The third S level of three bosons on a centre of charge 10, by projecting the repulsion

Three identical spinless bosons of unit mass and charge −1 move around a fixed charge Z = 10. In the continuum and in atomic units, H = Σᵢ(pᵢ²/2 − 10/rᵢ) + Σᵢ<ⱼ 1/rᵢⱼ. The sector S has L = 0 and even parity, with multiplets at E₁ ≤ E₂ ≤ …. Enclose E₃.

Bounds and ranges are rounded outwards (lower ends down, upper ends up), with the blocks' levels rounded down. The shares kept and each step's gap come from the printed numbers.

Without repulsion the orbitals lie at −50/n², and S begins with 1s³ at −150; 1s²2s at −112.5; 1s²3s at −105.556; 1s²4s at −103.125. So E₃ ≥ −105.556. As Z → ∞ the third level becomes 1s²3s. The hydrogenic Slater integrals of 1s²3s, in units of Z, are F⁰ = 5/8 for 1s²; F⁰ = 815/8192, G⁰ = 189/32768 for 1s3s.

For a projector P on pair functions, Cauchy–Schwarz gives 1/r₁₂ ≥ P(P r₁₂ P)⁻¹P (Bazley). With a single function this replaces ⟨1/r₁₂⟩ by 1/⟨r₁₂⟩. At Z = 10 the three pairs of 1s²3s S are:
pair | number | ⟨1/r₁₂⟩ | ⟨r₁₂⟩ | share kept
1s² S | 1 | F⁰ = 6.250 | 0.2188 | 73%
1s3s S | 2 | F⁰ + G⁰ = 1.053 | 1.359 | 70%
Summed over pairs, that keeps 6.04 of a repulsion of 8.36.

Let P cover all pairs from 1s–3s, so that a boson outside this set feels no repulsion. Lower all omitted orbitals of each l to the first of them, written for instance ≥4s (Fox). This comparison Hamiltonian splits into blocks. The inner block, with all three in the set, has ten states, starting at −135.807, −104.262 and −99.216. The others have infinitely degenerate levels. Here are the lowest few, one for each symmetry of the core, which is named by its largest component:
1s² S + ≥4s: −95.259 − 50/16 ≥ −98.384
1s + ≥2p, ≥2p: −50.000 − 50/4 − 50/4 ≥ −75.000
No such block undercuts −99.216, so E₃ ≥ −99.216.

Next we add hydrogenic shells or compact orbitals r^(l+j) exp(−20r), j = 0, 1, …, whose one-boson levels are also replaced by lower bounds. Compact (1,1) means one s and one p in all. At each step E₃ lies above the lesser of the two block columns, and below full CI in the same orbitals, all verified in interval arithmetic. Gaps are relative to 8.012, the best CI energy's rise above −105.556, and times leave out the integrals and the other moves.
step | added | states | inner block's third level | lowest other block | CI | gap | seconds | other moves tried, and their gaps
1 | 1s–3s | 10 | −99.216 | S + ≥4s at −98.384 | −96.826 | 30% | 0.03 | –
2 | compact (1,1) | 24 | −98.256 | S + ≥4s at −97.452 | −96.935 | 16% | 0.01 | 4s: 23%
3 | 4s | 40 | −98.191 | S + ≥5s at −96.323 | −97.358 | 10% | 0.01 | compact (2,2,1): 11%
4 | compact (2,2,1) | 84 | −97.924 | S + ≥5s at −96.109 | −97.432 | 6.1% | 0.02 | 5s: 9.7%
5 | compact (3,3,2,1) | 178 | −97.809 | S + ≥5s at −96.046 | −97.469 | 4.2% | 0.04 | 5s: 5.5%; 2p: 6.1%
6 | compact (5,4,3,2) | 409 | −97.720 | S + ≥5s at −96.015 | −97.508 | 2.6% | 0.07 | 5s: 3.7%; 2p: 4.2%
7 | compact (7,6,5,4,3) | 1355 | −97.658 | S + ≥5s at −95.982 | −97.530 | 1.6% | 0.1 | 5s: 2.3%; 2p: 2.6%
8 | 5s | 1485 | −97.650 | S + ≥6s at −95.371 | −97.540 | 1.4% | 0.2 | 2p: 1.6%
9 | 6s | 1628 | −97.648 | S + ≥7s at −95.003 | −97.543 | 1.3% | 0.2 | 2p: 1.4%
10 | 7s | 1785 | −97.646 | S + ≥8s at −94.764 | −97.544 | 1.3% | 0.2 | 2p: 1.3%
Thus −97.646 ≤ E₃ ≤ −97.544, from step 10.

These diagnostics are uncertified, and use unrounded values. The last CI state's repulsion of 7.66 comes mainly from the pair symmetries below. The fourth column is the share that the projection misses in each step's own CI state. The last is how far the third inner level, whichever state that then is, falls if this symmetry's repulsion is dropped.
symmetry | pairs | repulsion | missed at steps 1–10 | fall
S | 3.00 | 7.66 | 28%, 9.0%, 6.2%, 3.2%, 2.2%, 1.6%, 1.1%, 1.1%, 1.1%, 1.1% | 7.91
In all 0.085 is missed, 99.991% of it in S pairs, against a last gap of 0.102. Traces aside, the CI state (in brackets, the inner block's) has 3.000 (3.000) s bosons, and in unscreened orbitals it includes 83% (84%) 1s²3s, 12% (10%) 1s²4s, 2.6% (2.5%) 1s²2s and 0.99% (0.87%) 1s²5s.

The S continuum starts at the lowest S level of two bosons, which a separate calculation puts in [−93.91, −93.90]. So E₃ is bound by 3.63 to 3.75. Step 10's other eigenvalues put E₁ in [−132.261, −132.051] and E₂ in [−102.312, −102.204]. With the inner block's next level in place of its third, the lower bound on E₄ first clears −97.544 at step 2, with −97.452, and reaches −96.037 at step 10, which proves E₄ − E₃ ≥ 1.507.

Beyond first order, Δ = E₃ + (19/18)Z² − 0.83551Z lies in [−0.446, −0.343]. Projection and CI at other charges give:
Z = 6 (1s–6s + 25 compact): E₃ in [−33.387, −33.336], Δ in [−0.401, −0.349]
Z = 18 (1s–6s + 25 compact): E₃ in [−327.497, −327.299], Δ in [−0.537, −0.338]